Three electrons on a ring with two barriers

Three electrons (ħ = m = 1) move in the continuum on a ring of circumference 6, with −3 ≤ x ≤ 3, in the potential v(x) = 2χ[−2, −1] + 2χ[1, 2], where χ is 1 on its interval and 0 elsewhere. They have the softened Coulomb repulsion w(r) = 0.5/√(r² + 1) along the chord r = (6/π)|sin(πΔx/6)|. E is the lowest doublet without flux. What does a flux Φ of half a quantum do?

Bounds, including those on w and one-electron levels, are rounded outwards (lower ones down, upper ones up). Tabulated gaps come from the printed numbers.

The lowest one-electron levels are:
Φ | orbital | free wavenumber | energy to first order in v | certified at least
0 | 1 | 0 | 0 + 0.667 | 0.434
0 | 2, 3 | ±(1/3)π | 0.548 + 0.667 ± 0.551 | 0.643, 1.589
0 | 4, 5 | ±(2/3)π | 2.193 + 0.667 ± 0.276 | 2.532, 3.291
½ | 1, 2 | ±(1/6)π | 0.137 + 0.667 ± 0 | 0.521, 0.521
½ | 3, 4 | ±(1/2)π | 1.234 + 0.667 ± 0 | 1.957, 1.957
Dropping w gives E ≥ 2 × 0.434 + 0.643 = 1.511, and w ≥ w(6/π) ≥ 0.231 for each of three pairs raises that to 2.204.

A preliminary trial state gives E ≤ 2.44. Bazley's inequality w ≥ P[P(w + c)⁻¹P]⁻¹P − c holds for any projection P and shift c > 0. If P keeps the orbital products with energy under the cutoff 2.44 + 3c, all others stay at or above 2.44, and a finite matrix gives the bound. Projected singly, the pairs in the orbitals (1,1,2), even or odd under exchange, would trade means for harmonic means:
pair | number | ⟨w⟩ | 1/⟨1/(w + 0.3)⟩ − 0.3
(1,1) even | 1 | 0.333 | 0.319
(1,2) odd | 1.5 | 0.335 − 0.083 ≈ 0.252 | 0.251
(1,2) even | 0.5 | 0.335 + 0.083 ≈ 0.418 | 0.411
First order is about 1.511 + 0.333 + 1.5 × 0.252 + 0.5 × 0.418 ≈ 2.431. The cutoff 3.34 keeps six doublets and gives 2.422. The best trial state's main configurations in the first eight orbitals have these uncertified weights.
orbitals | energy | in that matrix's lowest state | in the best trial state
(1,1,2) | 2 × 0.434 + 0.643 = 1.511 | 1.0000 | 0.9993
(2,3,3) | 0.643 + 2 × 1.589 = 3.821 | left out | 0.0003
all others | – | under 0.0005 | 0.0004

Rayleigh–Ritz gives upper bounds, and gaps are relative to w's effect, 0.919.
c | cutoff | states | lower | upper | gap | time
0.3 | 3.34 | 6 | 2.4223 | 2.4322 | 1.1% | 40 ms
1 | 5.44 | 22 | 2.42937 | 2.43031 | 0.10% | 40 ms
3 | 11.44 | 96 | 2.43000 | 2.43015 | 0.016% | 50 ms
7 | 23.44 | 338 | 2.43003 | 2.43014 | 0.012% | 0.099 s
15 | 47.44 | 1046 | 2.43003 | 2.43014 | 0.012% | 0.54 s
At the fixed cutoff 23.44, c = 0.35 gives 2.43002, c = 3.5 gives 2.43003, c = 7 gives 2.43003 and c = 7.7 gives only the omitted states' 23.44 − 3 × 7.7 = 0.34. Altogether 2.43003 ≤ E ≤ 2.43014. Even without w, the enclosures of the orbital energies would leave a gap of 0.00010.

The same method encloses the other states.
state | bound without w | main orbitals and weight | lower | upper | minus E
lowest quartet at Φ = 0 | 2.666 | (1,2,3), over 99% | 3.51605 | 3.51622 | [1.08591, 1.08619]
lowest doublet at Φ = ½ | 1.563 | degenerate | 2.48562 | 2.48573 | [0.05548, 0.05570]
lowest quartet at Φ = ½ | 2.999 | degenerate | 3.85184 | 3.85201 | [1.42170, 1.42198]
The flux raises the ground state by between 0.05548 and 0.05570. The ground state is a doublet at both fluxes.

Other repulsions give:
w | ground state at Φ = 0 | at Φ = ½ | shift
0.05/√(r² + 1) | doublet [1.60378, 1.60389] | doublet [1.65735, 1.65746] | [0.05346, 0.05368]
0.125/√(r² + 1) | doublet [1.74171, 1.74182] | doublet [1.79566, 1.79578] | [0.05384, 0.05407]
0.25/√(r² + 1) | doublet [1.97139, 1.97150] | doublet [2.02595, 2.02606] | [0.05445, 0.05467]
0.75/√(r² + 1) | doublet [2.88770, 2.88782] | doublet [2.94414, 2.94425] | [0.05632, 0.05655]